Freezing one spin at a time: a lower bound for an acyclic C₁₄H₁₆ dication in the Hubbard model

The neutral parent is C₁₄H₁₆, with the SMILES [CH2]C(=C)C(C=C)=CC=C(C=C)C([CH2])=C. Its 14 carbons, numbered in that order, have one π orbital each, and the 13 bonds are 1–2–3, 4–5–6, 7–8–9–10–11, 12–13, 2–4, 4–7, 9–12 and 12–14. The Hamiltonian is H = −t Σ hᵢⱼ + U Σ nᵢ↑nᵢ↓, where hᵢⱼ = Σσ (c†ᵢσ cⱼσ + h.c.) hops along a bond. Here t = 1 and U = 2, so energies are in units of t.

We bound E₀, the lowest energy of this finite lattice model with 12 π electrons, from below using only 14×14 matrices.

Bounds are rounded outwards (lower ones down, upper ones up), unless marked “about”. Gaps and percentages come from the printed numbers.

The Hückel levels are ±2.1935, ±2, ±1.2950, ±1.1935, ±1, ±0.2950 and 0 (twice), so 12 free electrons close a shell below a gap of 0.2950. Minimizing the one-body part and the interaction separately gives about −15.95. From above, the best determinant found, with Sᶻ = 1, gives −10.847 and a matrix-product state of bond dimension 200 gives E₀ ≤ −11.598, a correlation energy of 0.751.

Every multiplet has a state with six electrons of each spin. Write H = H↑ + H↓, where H↑ has the up spins' one-body terms and half of the interaction. The down electrons don't move in H↑ (a Falicov–Kimball model), so its minimum is found by freezing them on six atoms, raising those by 1, and filling the lowest six levels. H↓ has the same minimum. There are 3,003 patterns, in 827 symmetry classes, and all were bounded in interval arithmetic in 0.07 s. These are the lowest eight and the highest two. A bond is cut if just one of its ends holds a frozen electron.

frozen on | equivalent patterns | bonds cut | moving electrons there | energy ≥
{1, 3, 4, 6, 13, 14} | 2 | 8 | 1.16 | −6.4387
{1, 3, 6, 11, 13, 14} | 1 | 6 | 1.15 | −6.4203
{1, 3, 6, 10, 13, 14} | 2 | 7 | 1.18 | −6.4114
{1, 3, 6, 8, 13, 14} | 2 | 7 | 1.18 | −6.4101
{1, 3, 4, 8, 13, 14} | 2 | 9 | 1.25 | −6.3726
{1, 3, 6, 9, 13, 14} | 2 | 8 | 1.25 | −6.3681
{1, 3, 5, 9, 13, 14} | 2 | 9 | 1.26 | −6.3666
{1, 3, 4, 6, 8, 13} | 4 | 9 | 1.17 | −6.3613
{2, 4, 5, 7, 10, 12} | 2 | 9 | not unique | −5.4122
{2, 4, 5, 7, 8, 12} | 2 | 7 | not unique | −5.4007

With {1, 3, 4, 6, 13, 14} frozen, the filled levels are −2.062, −1.643, −1 (twice), −0.756 and 0.022, and the next is 0.770. Before rounding, the filled levels add up to the table's first energy, so E₀ ≥ 2×(−6.4387) = −12.8774. That closes 71% of the distance from −15.95 to the upper bound and leaves 170% of the correlation energy.

Nothing yet makes the frozen and the moving electrons share one density, as the two spins do at Sᶻ = 0 in any multiplet. Adding Σ wᵢ(nᵢ↑ − nᵢ↓) to H↑ and subtracting it from H↓ leaves H unchanged, and keeps the halves mirror images. A moving electron now pays wᵢ and a frozen one −wᵢ. The table gives mean densities per spin and atom for the pattern above, each rounded on its own, and tuned values of w, with w₁ = 0.

equivalent atoms | frozen | moving | trial state | w
1, 3, 13, 14 | 1 | 0.16 | 0.46 | 0
2, 12 | 0 | 0.65 | 0.47 | 0.17
4, 9 | 1/2 | 0.45 | 0.37 | 0.11
5, 10 | 0 | 0.59 | 0.45 | 0.14
6, 11 | 1/2 | 0.41 | 0.39 | 0.08
7, 8 | 0 | 0.58 | 0.41 | 0.12

lowest patterns now | bonds cut | filled levels' sum ≥ | Σw over the pattern | energy ≥
{1, 2, 5, 7, 12, 13} | 8 | −5.4443 | 0.6 | −6.0443
{1, 3, 4, 6, 9, 11} | 10 | −5.6640 | 0.38 | −6.0440
{1, 2, 5, 7, 10, 13} | 9 | −5.4729 | 0.57 | −6.0429
{1, 2, 5, 10, 12, 13} | 8 | −5.4228 | 0.62 | −6.0428
{1, 4, 6, 7, 9, 11} | 9 | −5.5423 | 0.5 | −6.0423
{1, 3, 8, 10, 12, 13} | 8 | −5.6097 | 0.43 | −6.0397

So E₀ ≥ 2×(−6.0443) = −12.0886, and the gap shrinks by 62%, to 65% of the correlation energy. For other U and electron numbers N the same steps give:

U | N | a lowest pattern at w = 0 | bonds cut | E₀ ≥ | with tuned w | E₀ ≤ (determinant)
−4 | 12 | {2, 4, 6, 8, 10, 12} | 12 | −32.376 | −32.155 | −29.729
0.5 | 12 | {1, 3, 4, 6, 13, 14} | 8 | −15.019 | −14.696 | −14.584
4 | 12 | {1, 3, 6, 11, 13, 14} | 6 | −11.112 | −10.103 | −7.653
8 | 12 | {1, 3, 6, 11, 13, 14} | 6 | −9.525 | −8.326 | −5.267
16 | 12 | {1, 3, 6, 11, 13, 14} | 6 | −8.459 | −7.356 | −4.347
2 | 10 | {1, 3, 6, 13, 14} | 5 | −13.578 | −12.482 | −11.561
2 | 14 | {1, 3, 4, 6, 8, 10, 12} | 13 | −11.385 | −11.385 | −9.806